A hexagon in the magnetic field B = 2.5

The vertices are (0, 0), (2, 0), (4, 2), (4, 3), (2, 4) and (0, 1). Bound the lowest eigenvalue λ₁ of the continuum (−i∇ − A)², with curl A = B and hard walls.

Bounds, including that on |A|, are rounded outwards (lower ones down, upper ones up). Percentages come from the printed bounds.

The flux is 2.5×10/2π = 3.98 quanta. Take A = B(0.2x − 0.5y + 0.6, 0.5x − 0.2y − 0.6).

corner | A/B | squared
(0, 0) | (0.6, −0.6) | 0.72
(2, 0) | (1, 0.4) | 1.16
(4, 2) | (0.4, 1) | 1.16
(4, 3) | (−0.1, 0.8) | 0.65
(2, 4) | (−1, −0.4) | 1.16
(0, 1) | (0.1, −0.8) | 0.65

So |A| ≤ 1.08B, and by the triangle inequality no √λₙ moves faster than 1.08 per unit of B. If the bound so carried for level n exceeds Ritz value n − 1, Lehmann–Goerisch restores tight lower bounds below n. Each step thus spends at least one level. At B = 0, where Lehmann–Goerisch starts the chain from Liu's bound on a higher level, 2.1975 ≤ λ₁ ≤ 2.1976. Each row carries one bound to the next field, checks it against the Ritz value below it, and encloses λ₁ there.

at the old B | new B | carried bound | Ritz | λ₁
λ₂₆ ≥ 39.11 | 0.02 | (√39.11 − 0.0216)² ≥ 38.84 | λ₂₅ ≤ 38.27 | 2.197 to 2.198
λ₂₅ ≥ 37.63 | 0.04 | (√37.63 − 0.0216)² ≥ 37.36 | λ₂₄ ≤ 36.95 | 2.197 to 2.198
λ₂₂ ≥ 33.97 | 0.08 | (√33.97 − 0.0432)² ≥ 33.46 | λ₂₁ ≤ 32.74 | 2.198 to 2.199
λ₂₀ ≥ 31.76 | 0.24 | (√31.76 − 0.1728)² ≥ 29.84 | λ₁₉ ≤ 29.34 | 2.205 to 2.206
λ₁₈ ≥ 28.47 | 0.34 | (√28.47 − 0.108)² ≥ 27.32 | λ₁₇ ≤ 26.96 | 2.214 to 2.215
λ₁₇ ≥ 26.79 | 0.44 | (√26.79 − 0.108)² ≥ 25.68 | λ₁₆ ≤ 25.38 | 2.225 to 2.226
λ₁₆ ≥ 25.17 | 0.48 | (√25.17 − 0.0432)² ≥ 24.73 | λ₁₅ ≤ 24.30 | 2.230 to 2.231
λ₁₅ ≥ 24.12 | 0.54 | (√24.12 − 0.0648)² ≥ 23.48 | λ₁₄ ≤ 23.22 | 2.239 to 2.240
λ₁₄ ≥ 23.06 | 0.68 | (√23.06 − 0.1512)² ≥ 21.63 | λ₁₃ ≤ 21.37 | 2.263 to 2.264
λ₁₃ ≥ 21.25 | 0.84 | (√21.25 − 0.1728)² ≥ 19.68 | λ₁₂ ≤ 19.42 | 2.298 to 2.299
λ₁₂ ≥ 19.35 | 0.94 | (√19.35 − 0.108)² ≥ 18.41 | λ₁₁ ≤ 18.17 | 2.323 to 2.324
λ₁₁ ≥ 18.11 | 1.04 | (√18.11 − 0.108)² ≥ 17.20 | λ₁₀ ≤ 17.10 | 2.351 to 2.352
λ₁₀ ≥ 17.00 | 1.22 | (√17.00 − 0.1944)² ≥ 15.43 | λ₉ ≤ 15.20 | 2.408 to 2.409
λ₉ ≥ 15.16 | 1.32 | (√15.16 − 0.108)² ≥ 14.33 | λ₈ ≤ 14.16 | 2.443 to 2.444
λ₈ ≥ 14.10 | 1.52 | (√14.10 − 0.216)² ≥ 12.52 | λ₇ ≤ 12.41 | 2.521 to 2.522
λ₇ ≥ 12.37 | 1.74 | (√12.37 − 0.2376)² ≥ 10.75 | λ₆ ≤ 10.62 | 2.619 to 2.620
λ₆ ≥ 10.57 | 1.96 | (√10.57 − 0.2376)² ≥ 9.081 | λ₅ ≤ 9.013 | 2.728 to 2.729
λ₅ ≥ 9.003 | 2.1 | (√9.003 − 0.1512)² ≥ 8.118 | λ₄ ≤ 8.049 | 2.804 to 2.805
λ₄ ≥ 8.009 | 2.5 | (√8.009 − 0.432)² ≥ 5.750 | λ₃ ≤ 5.660 | 3.04226 to 3.04232

After 19 steps with 591 quintic functions (5.1 s), 3.04226 ≤ λ₁ ≤ 3.04232, a width of 0.0071% of the magnetic shift, which is about 3.04232 − 2.1975 = 0.84482. Also 4.052 ≤ λ₂ ≤ 4.054 and 5.648 ≤ λ₃ ≤ 5.660. The Landau bound λ₁ ≥ B reaches 82% of λ₁, and the diamagnetic bound, which is the field-free 2.1975, reaches 72%. Uncertified, the field-free state has the position covariance C ≈ [0.348, 0.160; 0.160, 0.383], so its shift B² det C/tr C ≈ 0.921 in the best linear gauge is 1.09 times the true one.